Matching powers in a factorization for a quartic potential on the line

(a) A particle on the line has H = −d²/dx² + V with V = x⁴ − |x|³ + 3x²/4 − 2|x| (ħ²/2m = 1). E₀ is its lowest energy. Choose the factorization so as to cancel as much of V as possible. Does it give E₀ exactly?
(b) A particle on the line has H = −d²/dx² + V with V = x⁴ − |x|³ + 3x²/4 − 4|x| (ħ²/2m = 1). E₀ is its lowest energy among odd states. The rest is as in (a).

Bounds are rounded outwards (lower ones down, upper ones up). Gaps and percentages come from the rounded numbers as printed.

(a) The ground state has no node, so work among even states. By symmetry all formulas are written for x > 0.

For real W(x), integrating ‖ψ′ + Wψ‖² by parts gives H = A†A + U, with A = d/dx + W and U = V + W′ − W² (W(0) = 0 leaves no boundary term). As A†A ≥ 0, E₀ ≥ inf U, and a number lies under U if the difference can be written with no negative term. Take W = ax² + bx, and cancel the coefficients in U of
  x⁴: 1 − a² = 0, take a = 1
  x³: −2ab − 1 = −2b − 1 = 0, so b = −1/2

With W = x² − x/2,
  W′ = 2x − 1/2 and W² = x⁴ − x³ + x²/4
  U = x²/2 − 1/2
  U + 1/2 = x²/2 ≥ 0
so E₀ ≥ −1/2 = −0.5, though not with equality, as U isn't constant.

It pays to cancel less. For W = 3x²/4,
  W′ = 3x/2 and W² = 9x⁴/16
  U = 7x⁴/16 − x³ + 3x²/4 − x/2
  U + 7/20 = 7x⁴/16 − x³ + 3x²/4 − x/2 + 7/20 = (7/16)x²(x − 8/7)² + (5/28)(x − 7/5)² ≥ 0
so E₀ ≥ −7/20 = −0.35.

Upper bound. The mean energy of any trial state is at least E₀. The state ψ = e^(−a²x²/2) has ⟨xⁿ⁺²⟩/⟨xⁿ⟩ = (n + 1)/(2a²) and ⟨x⟩ = 1/(√π·a), and kinetic energy a²/2. So ⟨H⟩ = a²/2 + 3/(4a⁴) − 1/(√π·a³) + 3/(8a²) − 2/(√π·a), which has a minimum near a = 0.992, and a = 1 gives E₀ ≤ 1/2 + 3/4 − 1/√π + 3/8 − 2/√π = 13/8 − 3/√π < −0.067.

So −0.350 ≤ E₀ ≤ −0.067, a gap of 26% of the zero-point energy (1.10). Numerically (uncertified) E₀ ≈ −0.1712. On the same scale the lower bounds −0.500 and −0.350 miss it by 30% and 16%, and the upper by 9.5%.

(b) Writing ψ = xf(|x|) makes f a radial function in 3 dimensions, with ∇²f = f″ + 2f′/x and weight x². Below, x stands for |x|.

For real W(x), integrating ‖f′ + Wf‖² by parts gives H = A†A + U, with A = d/dx + W and U = V + div W − W², where div W = W′ + 2W/x (it is enough to treat f that vanish near x = 0). Take W = ax² + bx, and cancel the coefficients in U of
  x⁴: 1 − a² = 0, take a = 1
  x³: −2ab − 1 = −2b − 1 = 0, so b = −1/2

With W = x² − x/2,
  div W = 4x − 3/2 and W² = x⁴ − x³ + x²/4
  U = x²/2 − 3/2
  U + 3/2 = x²/2 ≥ 0
so E₀ ≥ −3/2 = −1.5, though not with equality, as U isn't constant.

It pays to cancel less. For W = 7x²/10,
  div W = 14x/5 and W² = 49x⁴/100
  U = 51x⁴/100 − x³ + 3x²/4 − 6x/5
  U + 26/25 = 51x⁴/100 − x³ + 3x²/4 − 6x/5 + 26/25 = (x − 5/4)²(51x²/100 + 11x/40 + 415/704) + (9/176)(x − 61/40)² ≥ 0
so E₀ ≥ −26/25 = −1.04.

Upper bound. The state f = e^(−a²x²/2) has ⟨xⁿ⁺²⟩/⟨xⁿ⟩ = (n + 3)/(2a²) and ⟨x⟩ = 2/(√π·a), and kinetic energy 3a²/2. So ⟨H⟩ = 3a²/2 + 15/(4a⁴) − 4/(√π·a³) + 9/(8a²) − 8/(√π·a), which has a minimum near a = 1.08, and a = 1 gives E₀ ≤ 3/2 + 15/4 − 4/√π + 9/8 − 8/√π = 51/8 − 12/√π < −0.39.

So −1.04 ≤ E₀ ≤ −0.39, a gap of 25% of the height above the bottom of the well (2.64). Numerically (uncertified) E₀ ≈ −0.745. On the same scale the lower bounds −1.50 and −1.04 miss it by 29% and 11%, and the upper by 13%.